A dodecomino in the magnetic field B = 1.5

· ■ · · · · ·
· ■ ■ ■ ■ · ·
■ ■ ■ ■ ■ ■ ■

These unit squares have the origin at the picture's lower left corner. Bound the lowest eigenvalue λ₁ of the continuum (−i∇ − A)², with curl A = B and hard walls.

Bounds, including that on |A|, are rounded outwards (lower ones down, upper ones up). Percentages come from the printed bounds.

The flux is 1.5×12/2π = 2.86 quanta. Take A = B(−0.8y + 1.1, 0.2x − 0.6).

hull corner | A/B | squared
(0, 0) | (1.1, −0.6) | 1.57
(7, 0) | (1.1, 0.8) | 1.85
(7, 1) | (0.3, 0.8) | 0.73
(5, 2) | (−0.5, 0.4) | 0.41
(2, 3) | (−1.3, −0.2) | 1.73
(1, 3) | (−1.3, −0.4) | 1.85
(0, 1) | (0.3, −0.6) | 0.45

So |A| ≤ 1.37B, and by the triangle inequality no √λₙ moves faster than 1.37 per unit of B. If the bound so carried for level n exceeds Ritz value n − 1, Lehmann–Goerisch restores tight lower bounds below n. Each step thus spends at least one level. At B = 0, where Lehmann–Goerisch starts the chain from Liu's bound on a higher level, 2.9934 ≤ λ₁ ≤ 2.9936. Each row carries one bound to the next field, checks it against the Ritz value below it, and encloses λ₁ there.

at the old B | new B | carried bound | Ritz | λ₁
λ₂₃ ≥ 34.08 | 0.1 | (√34.08 − 0.137)² ≥ 32.49 | λ₂₂ ≤ 31.95 | 2.994 to 2.995
λ₂₂ ≥ 31.68 | 0.18 | (√31.68 − 0.1096)² ≥ 30.45 | λ₂₁ ≤ 30.21 | 2.996 to 2.997
λ₂₁ ≥ 29.94 | 0.21 | (√29.94 − 0.0411)² ≥ 29.49 | λ₂₀ ≤ 29.20 | 2.998 to 2.999
λ₂₀ ≥ 28.90 | 0.3 | (√28.90 − 0.1233)² ≥ 27.58 | λ₁₉ ≤ 27.35 | 3.002 to 3.004
λ₁₉ ≥ 27.13 | 0.35 | (√27.13 − 0.0685)² ≥ 26.42 | λ₁₈ ≤ 26.19 | 3.006 to 3.007
λ₁₈ ≥ 26.03 | 0.47 | (√26.03 − 0.1644)² ≥ 24.37 | λ₁₇ ≤ 24.13 | 3.016 to 3.017
λ₁₆ ≥ 23.58 | 0.53 | (√23.58 − 0.0822)² ≥ 22.78 | λ₁₅ ≤ 22.61 | 3.023 to 3.024
λ₁₄ ≥ 22.33 | 0.7 | (√22.33 − 0.2329)² ≥ 20.18 | λ₁₃ ≤ 20.04 | 3.045 to 3.046
λ₁₃ ≥ 20.01 | 0.85 | (√20.01 − 0.2055)² ≥ 18.21 | λ₁₂ ≤ 18.08 | 3.069 to 3.070
λ₁₂ ≥ 18.03 | 0.94 | (√18.03 − 0.1233)² ≥ 16.99 | λ₁₁ ≤ 16.86 | 3.086 to 3.087
λ₁₁ ≥ 16.80 | 1.05 | (√16.80 − 0.1507)² ≥ 15.58 | λ₁₀ ≤ 15.52 | 3.109 to 3.110
λ₁₀ ≥ 15.42 | 1.15 | (√15.42 − 0.137)² ≥ 14.36 | λ₉ ≤ 14.30 | 3.132 to 3.133
λ₉ ≥ 14.21 | 1.22 | (√14.21 − 0.0959)² ≥ 13.49 | λ₈ ≤ 13.35 | 3.149 to 3.150
λ₈ ≥ 13.29 | 1.37 | (√13.29 − 0.2055)² ≥ 11.83 | λ₇ ≤ 11.77 | 3.189 to 3.190
λ₆ ≥ 11.46 | 1.47 | (√11.46 − 0.137)² ≥ 10.55 | λ₅ ≤ 10.40 | 3.219 to 3.220
λ₅ ≥ 10.33 | 1.5 | (√10.33 − 0.0411)² ≥ 10.06 | λ₄ ≤ 9.576 | 3.22829 to 3.22845

After 16 steps with 1421 quintic functions (9.5 s), 3.22829 ≤ λ₁ ≤ 3.22845, a width of 0.068% of the magnetic shift, which is about 3.22845 − 2.9934 = 0.23505. Also 4.658 ≤ λ₂ ≤ 4.659 and 6.979 ≤ λ₃ ≤ 6.982. The Landau bound λ₁ ≥ B reaches 46% of λ₁, and the diamagnetic bound, which is the field-free 2.9934, reaches 93%. Uncertified, the field-free state has the position covariance C ≈ [0.603, −0.011; −0.011, 0.136], so its shift B² det C/tr C ≈ 0.249 in the best linear gauge is 1.06 times the true one.